Ground-state bootstrap of a soft mode with two components

On the whole of ℝ², with ħ = 1, H = ½(p_x² + p_y²) + V and
  V = 0.5(x² + y²) + 0.5(x² + y²)² − 0.25x²y² + (x³ − 3xy²) + xy.
Bound the ground energy E₀ on both sides.

Bounds, including derived ones, are rounded outwards (lower ones down, upper ones up). Widths, growth factors and percentages come from the printed numbers.

Expanded, V = 0.5x⁴ + 0.75x²y² + 0.5y⁴ + x³ − 3xy² + 0.5x² + xy + 0.5y². The partial derivatives of V are
  V_x = 2x³ + 1.5xy² + 3x² − 3y² + x + y
  V_y = 1.5x²y + 2y³ − 6xy + x + y
Stationarity, ⟨[H, O]⟩ = 0, gives
  O = xp_x: ⟨p_x²⟩ = 2⟨x⁴⟩ + 1.5⟨x²y²⟩ + 3⟨x³⟩ − 3⟨xy²⟩ + ⟨x²⟩ + ⟨xy⟩
  O = yp_y: ⟨p_y²⟩ = 1.5⟨x²y²⟩ + 2⟨y⁴⟩ − 6⟨xy²⟩ + ⟨xy⟩ + ⟨y²⟩
  O = p_x: 2⟨x³⟩ + 1.5⟨xy²⟩ + 3⟨x²⟩ − 3⟨y²⟩ + ⟨x⟩ + ⟨y⟩ = 0
  O = p_y: 1.5⟨x²y⟩ + 2⟨y³⟩ − 6⟨xy⟩ + ⟨x⟩ + ⟨y⟩ = 0
So E₀ = ⟨ε⟩, with ε = 1.5x⁴ + 2.25x²y² + 1.5y⁴ + 2.5x³ − 7.5xy² + x² + 2xy + y².

Every state has ⟨O†O⟩ ≥ 0, and the ground state also has ⟨O†[H, O]⟩ ≥ 0, as O cannot lower its energy. For O = ∂_x + W, with a polynomial W, these are ⟨P⟩ ≥ 0 and ⟨N⟩ ≥ 0, where
  P = xV_x + W² − W_x, N = ½V_xx − 2WV_x + 0.5|∇W|², and likewise in the other variables.

From below:
  O = ∂_x − 0.08 + 1.4x + 0.44y + 0.84x² − 0.04xy − 0.54y²: P₁ = 2.7056x⁴ − 0.0672x³y + 0.5944x²y² + 0.0432xy³ + 0.2916y⁴ + 5.352x³ + 0.6272x²y − 4.5472xy² − 0.4752y³ + 2.8256x² + 2.2384xy + 0.28y² − 1.904x − 0.0304y − 1.3936
  O = ∂_y + 0.32 + 0.42x + 1.3y − 0.17x² − 1.2xy − 0.23y²: P₂ = 0.0289x⁴ + 0.408x³y + 3.0182x²y² + 0.552xy³ + 2.0529y⁴ − 0.1428x³ − 1.45x²y − 9.3132xy² − 0.598y³ + 0.0676x² + 1.324xy + 2.5428y² + 1.4688x + 1.292y − 1.1976
  ε − 0.5P₁ − 0.5P₂ = 0.13275x⁴ − 0.1704x³y + 0.4437x²y² − 0.2976xy³ + 0.32775y⁴ − 0.1046x³ + 0.4114x²y − 0.5698xy² + 0.5366y³ − 0.4466x² + 0.2188xy − 0.4114y² + 0.2176x − 0.6308y + 1.2956
This equals 0.76 + vᵀGv, where the positive pivots of G's Gaussian elimination show that it is a sum of squares:
  v = (y², xy, x², y, x, 1), G = [0.32775, −0.1488, 0.15, 0.2683, −0.097, −0.36; −0.1488, 0.1437, −0.0852, −0.1879, 0.06, 0.19; 0.15, −0.0852, 0.13275, 0.1457, −0.0523, −0.25; 0.2683, −0.1879, 0.1457, 0.3086, −0.0806, −0.3154; −0.097, 0.06, −0.0523, −0.0806, 0.0534, 0.1088; −0.36, 0.19, −0.25, −0.3154, 0.1088, 0.5356], pivots ≈ 0.33, 0.076, 0.060, 0.031, 0.015, 0.0071
Hence E₀ ≥ 0.76.

From above:
  O = ∂_x + 2.7x + 0.4y: N₃ = −10.8x⁴ − 1.6x³y − 8.1x²y² − 1.2xy³ − 16.2x³ − 2.4x²y + 16.2xy² + 2.4y³ − 2.4x² − 6.2xy − 0.05y² + 3x + 4.225
  O = ∂_y + 0.4x + 2.9y: N₄ = −1.2x³y − 8.7x²y² − 1.6xy³ − 11.6y⁴ + 4.8x²y + 34.8xy² − 0.05x² − 6.6xy − 2.8y² − 3x + 4.785
  −ε − 0.17N₃ − 0.15N₄ + 0.02V_x + 0.13V_y = 0.336x⁴ + 0.452x³y + 0.432x²y² + 0.444xy³ + 0.24y⁴ + 0.294x³ − 0.117x²y − 0.444xy² − 0.148y³ − 0.5245x² − 0.736xy − 0.6315y² + 0.09x + 0.15y − 1.436
This equals −2.28 + vᵀGv:
  v = (y², xy, x², y, x, 1), G = [0.24, 0.222, 0.0641, −0.074, −0.161, −0.342; 0.222, 0.3038, 0.226, −0.061, −0.061, −0.456; 0.0641, 0.226, 0.336, 0.0025, 0.147, −0.391; −0.074, −0.061, 0.0025, 0.0525, 0.088, 0.075; −0.161, −0.061, 0.147, 0.088, 0.2575, 0.045; −0.342, −0.456, −0.391, 0.075, 0.045, 0.844], pivots ≈ 0.24, 0.098, 0.037, 0.027, 0.0084, 0.026
Hence E₀ ≤ 2.28.

Give weight 1 to x and y and weight 2 to each momentum. Both conditions, for all O up to a total weight, and stationarity, for products of two such O, form a semidefinite program in the moments. Its least and greatest ⟨H⟩ bound E₀, and its duals are checked exactly. The width between the bounds is relative to the zero-point energy, E₀ − min V ≈ 2.28.

constraints | free moments | lower | upper | width | seconds
⟨V⟩ with position moments only | 14 | −1.0023 | none | — | 0.01
weight 2, without ⟨O†[H, O]⟩ ≥ 0 | 11 | 0.87 | none | — | 0.02
weight 2 (8 operators) | 17 | 0.87 | 2.06 | 0.52 | 0.03
weight 3 (16 operators) | 35 | 1.260 | 1.49 | 0.10 | 0.08
weight 4 (30 operators) | 52 | 1.28171 | 1.293 | 0.0050 | 0.4
weight 5 (50 operators) | 85 | 1.2819354 | 1.281975 | 1.7×10⁻⁵ | 2
weight 6 (80 operators) | 115 | 1.28193653 | 1.28193680 | 1.2×10⁻⁷ | 13

Trial states give E₀ ≤ 1.44 (Hartree product) and E₀ ≤ 1.28193655 (44 oscillator states a variable). The bootstrap's upper bound passes the first at weight 4.

With constraints left out at weight 4, each bound's distance from the opposite end of the best interval, [1.28193653, 1.28193655], grows by the factor in brackets:

restriction | lower | upper
no product of two momenta | 1.2803 (×7.2) | 1.299 (×1.5)
no O above weight 2 mixes variables | 1.270 (×53) | 1.51 (×21)
⟨O†[H, O]⟩ ≥ 0 only to weight 3, stationarity kept | 1.267 (×66) | 1.42 (×12)
⟨O†O⟩ only to weight 3 | 1.2724 (×42) | 1.364 (×7.4)
no O of weight 4 acts on y | 1.269 (×57) | 1.40 (×11)

The same constraints bound other means. The further columns are uncertified.

mean of | certified at weight 4 | a loose optimum at weight 2, without ⟨O†[H, O]⟩ ≥ 0 | Hartree product state
x | [0.108, 0.122] | 0.083 | 0.021
y | [−0.236, −0.217] | −0.43 | −0.0070
x² | [0.3729, 0.3826] | 0.75 | 0.30
y² | [0.460, 0.481] | 0.92 | 0.29
xy | [−0.167, −0.152] | −0.47 | −0.00014
x⁴ | [0.383, 0.396] | 0.72 | 0.27
p_x² | [0.908, 0.924] | 0.77 | 0.87

The variance of y is at least 0.404, so the dipole sum rule makes its polarizability at least 4 × 0.404² ≥ 0.652. A Gaussian with variances 0.28 and 0.28 gives E₀ ≤ 1.467, above the best upper bound by 8.1% of the zero-point energy. The harmonic approximation min V + ½Σω, with min V ≈ −1.002 and ω ≈ 2.15, 4.14, gives 2.143, which is provably too high.